The order of the low levels of He₃⁴⁺ beside a charge −1/2 (line, R = 1.25 bohr)

Two electrons move in the continuum around fixed point charges: He(1), He(2), He(3) and X lie on a line in that order, with spacing R, where R = 1.25. In atomic units Ĥ = h₁ + h₂ + 1/r₁₂, with h = −∇²/2 − 2/r_He(1) − 2/r_He(2) − 2/r_He(3) + (1/2)/r_X. Energies omit the Coulomb energy among the centres, −1/1.25 + 2·4/1.25 − 1/2.5 + 4/2.5 − 1/3.75 ≈ 6.533. The point group is C∞v, of whose rotations about the z axis only multiples of 45° are used to sort the states. Levels are numbered 1¹Σ⁺, 2¹Σ⁺, … in each sector. How much of their order can be proved?

Bounds are rounded outwards (lower ones down, upper ones up). Gaps come from the printed numbers.

The states of h below −0.69 are counted by the eigenvalues above 1 of its Birman–Schwinger kernel. Expanding that in 2024 Sturmians, with a bound on the rest, shows that eigenvalue number 32 is at most 0.977, so there are only 31: 11×σ + 6×π + 3×δ + φ. Gaussian orbitals |i⟩ approximate those, and 3×π + 4×σ + δ more allow for correlation. Bounds on their residuals prove h ≥ Σ eᵢ|i⟩⟨i| − 0.69(1 − P), where P projects on all 43. These are the main ones used below, with their radius about the centre of |charge|, their mean inverse distance from each kind of centre (which shows where they sit) and their e:

orbital | √⟨r²⟩ | ⟨1/r_He(1)⟩ | ⟨1/r_He(2)⟩ | ⟨1/r_He(3)⟩ | ⟨1/r_X⟩ | e
1σ | 0.930 | 1.00 | 1.87 | 0.87 | 0.41 | −5.133
2σ | 1.39 | 1.41 | 0.88 | 1.18 | 0.46 | −4.081
3σ | 1.41 | 1.04 | 1.24 | 1.34 | 0.55 | −3.192
1π | 1.57 | 0.65 | 0.83 | 0.60 | 0.37 | −2.500
4σ | 2.2 | 0.57 | 0.63 | 0.52 | 0.33 | −1.951
2π | 2.1 | 0.59 | 0.57 | 0.57 | 0.39 | −1.728

Without repulsion a configuration has its bare energy, the sum of its e. A state with an electron outside P is only known to lie above −5.133 − 0.69 = −5.823, a ceiling on every bound from these orbitals. Bazley's projection restores part of the repulsion: by Cauchy–Schwarz, 1/r₁₂ is at least the operator that is (Q r₁₂ Q)⁻¹ on a set Q of configurations and 0 elsewhere, so that replacement lowers every level. Here Q holds all 1849 products, and the true Ĥ in the same space gives upper bounds (37 s). Each gap is relative to the level's distance below the one-electron ion at −5.129.

level | leading configuration (uncertified) | its bare energy | lower | upper | gap
1¹Σ⁺ | (1σ)² 95% | −5.133 − 5.133 = −10.266 | −9.248 | −9.194 | 1.3%
1³Σ⁺ | 1σ 2σ 98% | −5.133 − 4.081 = −9.214 | −8.593 | −8.580 | 0.38%
2¹Σ⁺ | 1σ 2σ 96% | −5.133 − 4.081 = −9.214 | −8.260 | −8.211 | 1.6%
2³Σ⁺ | 1σ 3σ 99% | −5.133 − 3.192 = −8.325 | −7.643 | −7.623 | 0.80%
3¹Σ⁺ | (2σ)² 50% | −4.081 − 4.081 = −8.162 | −7.585 | −7.538 | 2.0%
4¹Σ⁺ | 1σ 3σ 50% | −5.133 − 3.192 = −8.325 | −7.131 | −7.034 | 5.1%
1³Π | 1σ 1π 98% | −5.133 − 2.500 = −7.633 | −7.003 | −6.989 | 0.75%
1¹Π | 1σ 1π 94% | −5.133 − 2.500 = −7.633 | −6.907 | −6.879 | 1.6%
3³Σ⁺ | 2σ 3σ 98% | −4.081 − 3.192 = −7.273 | −6.729 | −6.712 | 1.1%
4³Σ⁺ | 1σ 4σ 97% | −5.133 − 1.951 = −7.084 | −6.587 | −6.574 | 0.90%
5¹Σ⁺ | 1σ 4σ 93% | −5.133 − 1.951 = −7.084 | −6.556 | −6.531 | 1.8%
2¹Π | 1σ 2π 88% | −5.133 − 1.728 = −6.861 | −6.366 | −6.350 | 1.3%
2³Π | 1σ 2π 94% | −5.133 − 1.728 = −6.861 | −6.362 | −6.346 | 1.3%

The same calculation puts every other level at −6.315 or above, so exactly 5·1 + 2·2 + 4·3 + 2·6 = 33 states lie lower, counting each level's spin and spatial degeneracy. The proved order is 1¹Σ⁺ < 1³Σ⁺ < 2¹Σ⁺ < 2³Σ⁺ < 3¹Σ⁺ < 4¹Σ⁺ < 1³Π < 1¹Π < 3³Σ⁺ < 4³Σ⁺ < 5¹Σ⁺ < {2¹Π, 2³Π}, with overlapping enclosures in braces. Repulsion puts 3¹Σ⁺ below 4¹Σ⁺, although (2σ)² starts 0.163 above 1σ 3σ.

Separate Temple–Lehmann bounds with correlated Gaussians narrow 1¹Σ⁺ to [−9.199278, −9.199145], 1³Σ⁺ to [−8.580825, −8.580682] and 1³Π to [−6.991737, −6.991028].

Where one configuration makes up at least half of both a triplet and a singlet of the same symmetry, the best of these enclosures test Hund's rule. The means are those of the pure configuration in each spin:

configuration | levels | ⟨r₁₂⟩ | ⟨1/r₁₂⟩ | singlet − triplet | lower level
1σ 2σ | 1³Σ⁺, 2¹Σ⁺ | 1.77, 1.19 | 0.652, 1.09 | [0.320682, 0.369825] | triplet
1σ 3σ | 2³Σ⁺, 4¹Σ⁺ | 1.59, 1.45 | 0.713, 1.10 | [0.492, 0.609] | triplet
1σ 1π | 1³Π, 1¹Π | 1.74, 1.55 | 0.671, 0.835 | [0.084028, 0.112737] | triplet
1σ 4σ | 4³Σ⁺, 5¹Σ⁺ | 2.17, 2.15 | 0.531, 0.599 | [0.018, 0.056] | triplet
1σ 2π | 2³Π, 2¹Π | 2.14, 2.12 | 0.548, 0.587 | [−0.020, 0.012] | undecided